Bounding H² instead of H: six Majorana fermions with six couplings

The γᵢ are Hermitian, with γᵢγⱼ + γⱼγᵢ = 2δᵢⱼ, and act on 8 states, of both fermion parities. A string is a Hermitian product such as iγ₁γ₂, and squares to 1. Enclose the lowest eigenvalue E₀ of
  (a) H = −3iγ₂γ₆ − iγ₃γ₅ − 2γ₁γ₂γ₃γ₄ − γ₁γ₂γ₄γ₅ + γ₁γ₂γ₅γ₆ − 3γ₁γ₃γ₄γ₅
  (b) H = −2iγ₂γ₆ − 2iγ₃γ₅ − γ₁γ₂γ₃γ₄ + γ₁γ₂γ₄γ₅ + 2γ₁γ₂γ₅γ₆ + 2γ₁γ₃γ₄γ₅

Bounds are rounded outwards (lower ones down, upper ones up). Percentages come from the rounded numbers as printed.

(a) A sum Σ aP of mutually anticommuting strings squares to Σ a², so it is at least −√(Σ a²). Splitting the terms into such groups,
  −2γ₁γ₂γ₃γ₄ − γ₁γ₂γ₄γ₅ − 3γ₁γ₃γ₄γ₅ ≥ −√(4 + 1 + 9) = −√14
  −iγ₃γ₅ + γ₁γ₂γ₅γ₆ ≥ −√(1 + 1) = −√2
  −3iγ₂γ₆ ≥ −3
and E₀ ≥ −3 − √2 − √14 ≥ −8.1559.

In H², only commuting pairs leave cross terms:
  2(−3iγ₂γ₆)(−iγ₃γ₅) = −6γ₂γ₃γ₅γ₆
  2(−3iγ₂γ₆)(γ₁γ₂γ₅γ₆) = −6iγ₁γ₅
  2(−3iγ₂γ₆)(−3γ₁γ₃γ₄γ₅) = −18iγ₁γ₂γ₃γ₄γ₅γ₆
  2(−iγ₃γ₅)(−3γ₁γ₃γ₄γ₅) = 6iγ₁γ₄
  2(−2γ₁γ₂γ₃γ₄)(γ₁γ₂γ₅γ₆) = 4γ₃γ₄γ₅γ₆
  2(γ₁γ₂γ₅γ₆)(−3γ₁γ₃γ₄γ₅) = −6γ₂γ₃γ₄γ₆
So H² = 25 − 6γ₂γ₃γ₅γ₆ − 6iγ₁γ₅ − 18iγ₁γ₂γ₃γ₄γ₅γ₆ + 6iγ₁γ₄ + 4γ₃γ₄γ₅γ₆ − 6γ₂γ₃γ₄γ₆.

Grouping again,
  6iγ₁γ₄ − 6iγ₁γ₅ ≤ √(36 + 36) = 6√2
  −6γ₂γ₃γ₄γ₆ − 6γ₂γ₃γ₅γ₆ + 4γ₃γ₄γ₅γ₆ ≤ √(36 + 36 + 16) = 2√22
  −18iγ₁γ₂γ₃γ₄γ₅γ₆ ≤ 18
Thus H² ≤ 43 + 6√2 + 2√22 and E₀ ≥ −7.8017.

For an upper bound, start from the state with iγ₃γ₄ = iγ₂γ₆ = 1, iγ₁γ₅ = −1. With c = cos θ and s = sin θ, U = exp(iθG/2) has U†PU = cP + i·sPG if P anticommutes with G. Apply U in turn for
  G = γ₁γ₂γ₃γ₆, c₁ = 21/29, s₁ = −20/29
  G = iγ₂γ₅, c₂ = 24/25, s₂ = −7/25
Only products of the fixed strings have nonzero means in the starting state, so ⟨iγ₂γ₆⟩ = ⟨γ₁γ₃γ₄γ₅⟩ = c₂ = 24/25, ⟨iγ₃γ₅⟩ = −s₁c₂ = 96/145, ⟨γ₁γ₂γ₃γ₄⟩ = −s₂ = 7/25, ⟨γ₁γ₂γ₄γ₅⟩ = 0, ⟨γ₁γ₂γ₅γ₆⟩ = −c₁ = −21/29. This gives ⟨H⟩ = −3·(24/25) − 96/145 − 2·(7/25) − 21/29 − 3·(24/25) = −5587/725 ≤ −7.7062.

Hence −7.8017 ≤ E₀ ≤ −7.7062, a gap of 1.2% of the trial energy's depth below the spectrum's mean (at 0). Numerically (uncertified) E₀ ≈ −7.7740, so the upper bound has 71% of the slack.

(b) Grouping the terms,
  −γ₁γ₂γ₃γ₄ + 2γ₁γ₃γ₄γ₅ ≥ −√(1 + 4) = −√5
  −2iγ₃γ₅ + γ₁γ₂γ₄γ₅ + 2γ₁γ₂γ₅γ₆ ≥ −√(4 + 1 + 4) = −3
  −2iγ₂γ₆ ≥ −2
and E₀ ≥ −5 − √5 ≥ −7.2361.

The cross terms are
  2(−2iγ₂γ₆)(−2iγ₃γ₅) = −8γ₂γ₃γ₅γ₆
  2(−2iγ₂γ₆)(2γ₁γ₂γ₅γ₆) = −8iγ₁γ₅
  2(−2iγ₂γ₆)(2γ₁γ₃γ₄γ₅) = 8iγ₁γ₂γ₃γ₄γ₅γ₆
  2(−2iγ₃γ₅)(2γ₁γ₃γ₄γ₅) = −8iγ₁γ₄
  2(−γ₁γ₂γ₃γ₄)(2γ₁γ₂γ₅γ₆) = 4γ₃γ₄γ₅γ₆
  2(2γ₁γ₂γ₅γ₆)(2γ₁γ₃γ₄γ₅) = 8γ₂γ₃γ₄γ₆
So H² = 18 − 8γ₂γ₃γ₅γ₆ − 8iγ₁γ₅ + 8iγ₁γ₂γ₃γ₄γ₅γ₆ − 8iγ₁γ₄ + 4γ₃γ₄γ₅γ₆ + 8γ₂γ₃γ₄γ₆.

Grouping again,
  −8iγ₁γ₄ − 8iγ₁γ₅ ≤ √(64 + 64) = 8√2
  8γ₂γ₃γ₄γ₆ − 8γ₂γ₃γ₅γ₆ + 4γ₃γ₄γ₅γ₆ ≤ √(64 + 64 + 16) = 12
  8iγ₁γ₂γ₃γ₄γ₅γ₆ ≤ 8
Thus H² ≤ 38 + 8√2 and E₀ ≥ −7.0224.

For an upper bound, start from the state with iγ₃γ₄ = iγ₁γ₅ = −1, iγ₂γ₆ = 1. Apply U in turn for
  G = γ₁γ₂γ₃γ₆, c₁ = 21/29, s₁ = −20/29
  G = iγ₂γ₅, c₂ = 40/41, s₂ = 9/41
Then ⟨iγ₂γ₆⟩ = c₂ = 40/41, ⟨iγ₃γ₅⟩ = −s₁c₂ = 800/1189, ⟨γ₁γ₂γ₃γ₄⟩ = s₂ = 9/41, ⟨γ₁γ₂γ₄γ₅⟩ = 0, ⟨γ₁γ₂γ₅γ₆⟩ = −c₁ = −21/29, ⟨γ₁γ₃γ₄γ₅⟩ = −c₂ = −40/41. This gives ⟨H⟩ = −2·(40/41) − 2·(800/1189) − 9/41 + 2·(−21/29) + 2·(−40/41) = −8223/1189 ≤ −6.9158.

Hence −7.0224 ≤ E₀ ≤ −6.9158, a gap of 1.5% of the trial energy's depth below the spectrum's mean (at 0). Numerically E₀ ≈ −6.9984, so the upper bound has 77% of the slack.